Gap of an Ising-like XXZ ferromagnet on the stack of honeycomb layers

Spins ½ sit on the stack of honeycomb layers (each site has 3 in-plane bonds and 2 interlayer bonds). H sums a term h over the bonds: P + (1/2)Q on in-plane bonds and 2P + Q on interlayer bonds, where P projects on |↑↑⟩ − |↓↓⟩ and Q on the singlet. Bound the least nonzero level Δ in the limit of large tori.

All bounds are rounded outwards (lower ones down, upper ones up). The percentage width comes from the printed bounds.

In Pauli matrices, h = 3/8 − (3/8)XX′ + (1/8)YY′ + (1/8)ZZ′ on in-plane bonds and h = 3/4 − (3/4)XX′ + (1/4)YY′ + (1/4)ZZ′ on interlayer bonds. The two uniform products of |↑⟩ ± |↓⟩ have zero energy, and overlap by 0 per site.

Upper bounds. Call one ground state's spin 0 and the orthogonal spin 1. Then h on in-plane bonds gives 01 the energy 3/4, with amplitude 1/4 for 01 ↔ 10; h on interlayer bonds gives 01 the energy 3/2, with amplitude 1/2 for 01 ↔ 10. Waves of a few flips become orthogonal to both ground states on large tori. One flip spread evenly over all sites costs 3 × 1 + 2 × 2 = 7. The best one-flip Bloch wave found gives Δ ≤ 3.50001.

Lower bounds come from H² ≥ γH. In H², products of disjoint bonds are ≥ 0, and adjacent ones obey {h,h′} ≥ −c(h + h′), with c set by the worse parity sector of three spins:
in-plane then in-plane, on ↑↑↑, ↓↓↑, ↓↑↓, ↑↓↓: h + h′ = [[4,−2,0,−2], [−2,3,−1,0], [0,−1,2,−1], [−2,0,−1,3]]/4, {h,h′} = [[8,−6,4,−6], [−6,4,−3,5], [4,−3,2,−3], [−6,5,−3,4]]/16, c = 1/12
in-plane then interlayer, on ↑↑↑, ↓↓↑, ↓↑↓, ↑↓↓: h + h′ = [[6,−2,0,−4], [−2,4,−2,0], [0,−2,3,−1], [−4,0,−1,5]]/4, {h,h′} = [[8,−6,4,−6], [−6,4,−3,5], [4,−3,2,−3], [−6,5,−3,4]]/8, c = (−16 + √418)/36 ≤ 0.124
interlayer then interlayer, on ↑↑↑, ↓↓↑, ↓↑↓, ↑↓↓: h + h′ = [[4,−2,0,−2], [−2,3,−1,0], [0,−1,2,−1], [−2,0,−1,3]]/2, {h,h′} = [[8,−6,4,−6], [−6,4,−3,5], [4,−3,2,−3], [−6,5,−3,4]]/4, c = 1/6
Also (1/2)h ≤ h² ≤ h on in-plane bonds and h ≤ h² ≤ 2h on interlayer bonds. So the weakest bonds, the in-plane ones, are left with γ = 1/2 − 4 × 1/12 − 4 × 0.124 ≈ −0.33, which proves nothing.

Knabe's argument squares the star of bonds at each site, which counts each adjacent pair once and each h² twice. The star of 5 has gap ≥ 0.702 (a root of 4x³ − 30x² + 49x − 21). Then the weakest bonds, the interlayer ones, are left with γ = 0.702 + 0.702 − 2 ≈ −0.60, which proves nothing.
The squares of bonds have gap ≥ 1.399 (a root of 2x³ − 18x² + 47x − 36). Square each instead, correct the count of h², and pay c for the adjacent pairs left over. Then the weakest bonds, the interlayer ones, are left with γ = 3 × 1.399 − 4 − 2 × 1/6 ≈ −0.14, which proves nothing.

A semidefinite program instead splits H² − γH, sharing out its nearby products and each P and Q among clusters so that every cluster's operator is ≥ 0:
clusters added | shapes so far | unknown weights | Δ ≥ | seconds
three connected sites | 3 | 8 | 0.204 | 0.02
a site with its neighbours and all their mutual bonds | 4 | 15 | 0.640 | 0.05
loops of 4 and 6 sites | 6 | 27 | 3.12 | 0.09
all connected sets of 4 | 16 | 90 | 3.31 | 0.1
all connected sets of 5 | 46 | 449 | 3.49995 | 0.8

So 3.49995 ≤ Δ ≤ 3.50001, a width of 0.0017% of the upper bound.